Sturmian bounds for He₄H⁸⁺ as a piece of the triangular lattice

Nuclei 1–5, of charges 2, 2, 1, 2, 2, are fixed in the xy plane at (0,0), (0,2), (1,1), (2,0) and (2,2), with x in units of 0.4 and y in units of 0.4√3. An electron in ℝ³, at distances r₁, …, r₅ from them, has H = −½Δ − 2/r₁ − 2/r₂ − 1/r₃ − 2/r₄ − 2/r₅ in atomic units. We enclose its ground energy E.

Bounds are rounded outwards (lower ones down, upper ones up), and the ratios Mv/v up for E's lower bound and down for its upper one. Gaps and percentages of −E come from the printed bounds.

The point group D₂h makes the sites within {1,2,4,5} equivalent. The table gives the distances Rᵢⱼ, the potential of the other charges Zⱼ, and ⟨H⟩ (rounded up) in each nucleus's own 1s orbital. Distances, overlaps and matrices are shown rounded, but used unrounded.
site | to 1 | to 2 | to 3 | to 4 | to 5 | Σ Zⱼ/Rᵢⱼ | 1s energy
1 | 0 | 1.39 | 0.8 | 0.8 | 1.6 | 6.44 | −8.01
3 | 0.8 | 0.8 | 0 | 0.8 | 0.8 | 10.0 | −6.86
Site 1 gives E ≤ −8.01, and merging all 9 units of charge gives E ≥ −40.5.

In the inner product of −½Δ + k²/2, k/rᵢ = Σₙ Pᵢₙ/n, where Pᵢₙ projects on the n² Sturmians of shell n about site i (hydrogen orbitals, all with exponent k). So H ≥ −k²/2 exactly when K = Σ ZᵢPᵢₙ/n is at most k (Birman–Schwinger). Past shell N, replacing 1/n by 1/(N+1) raises K and gives a lower bound on E, while replacing it by 0 gives an upper bound. As Σₙ Pᵢₙ = 1, either leaves a finite matrix.

For N = 1, K ≤ 4.5 + ½Σ ZᵢPᵢ₁, and that sum's nonzero eigenvalues are those of Mᵢⱼ = S(Rᵢⱼ)Zⱼ, with the overlap S(R) = (1+kR)e^(−kR). For a positive v, the top one lies between the least and greatest (Mv)ᵢ/vᵢ (Collatz–Wielandt). At k = 5.7, S(0.8) = 0.058, S(1.39) = 0.0033 and S(1.6) = 0.0011. Here are M, with its columns summed over equivalent sites, and a v:
M | 1,2,4,5 | 3 | v | Mv/v
1 | 2.125 | 0.058 | 1 | 2.184
3 | 0.465 | 1 | 1 | 1.466
So K ≤ 4.5 + 2.184/2 ≤ 5.7, and E ≥ −16.245.
For the upper bound, K ≥ Σ ZᵢPᵢ₁. At k = 3.1, S(0.8) = 0.291, S(1.39) = 0.072 and S(1.6) = 0.042. Here are M, with its columns summed over equivalent sites, and a v:
M | 1,2,4,5 | 3 | v | Mv/v
1 | 2.811 | 0.291 | 1 | 3.102
3 | 2.331 | 1 | 1 | 3.331
So K reaches 3.102 ≥ 3.1, and E ≤ −4.805.

More shells, with k tuned, give these bounds in interval arithmetic. Only functions invariant under D₂h are needed, as the ground state is positive.
N | functions | tail 9/(N+1) | lower | upper | gap/(−E) | time
1 | 2 | 9/2 | −15.6 | −4.8 | 110% | 30 ms
2 | 6 | 3 | −11.1 | −7.1 | 41% | 20 ms
3 | 15 | 9/4 | −10.2 | −8.8 | 14% | 20 ms
4 | 28 | 9/5 | −9.90 | −9.47 | 4.4% | 20 ms
6 | 76 | 9/7 | −9.816 | −9.717 | 1.0% | 30 ms
8 | 160 | 1 | −9.797 | −9.755 | 0.43% | 50 ms
12 | 476 | 9/13 | −9.787 | −9.772 | 0.15% | 0.3 s
16 | 1056 | 9/17 | −9.7837 | −9.7769 | 0.070% | 1.6 s
20 | 1980 | 3/7 | −9.7826 | −9.7789 | 0.038% | 7.7 s
From N = 12 to 20 the gap falls like N^−2.7. The upper bound passes site 1's −8.01 by N = 3. An uncertified Ritz calculation in 251 Gaussians gives −9.7811.

A cut only misprices the weight beyond it. Here, uncertified, are the N = 20 trial state's weights ⟨Pᵢₙ⟩ in percent, the Gaussians' ⟨1/rᵢ⟩ = −∂E/∂Zᵢ, and the same derivative of the N = 2 lower bound.
site | n=1 | 2 | 3 | 4 | 5 | n>5 | ⟨1/rᵢ⟩ | at N=2
1 | 18.5 | 27.4 | 27.4 | 15.2 | 6.5 | 5.0 | 1.32 | 1.90
3 | 39.9 | 39.0 | 16.9 | 1.1 | 1.5 | 1.6 | 1.85 | 1.83
So ⟨−½Δ⟩ ≈ −9.781 + 8×1.32 + 1.85 ≈ 2.6. Cutting only some sites from 12 shells to 2 drops the lower bound from −9.787 to −10.92 for {1,2,4,5} (12% of −E) and −9.808 for {3} (0.21%).

Taking one nucleus away, with the others fixed, releases its repulsion less the rise in E:
removed | N | new E | repulsion lost | net energy released
1 | 10 | [−7.818, −7.798] | [12.8867, 12.8868] | [10.902, 10.926]
3 | 16 | [−8.0961, −8.0875] | 10 | [8.304, 8.318]
Losing nucleus 1 provably releases most among these.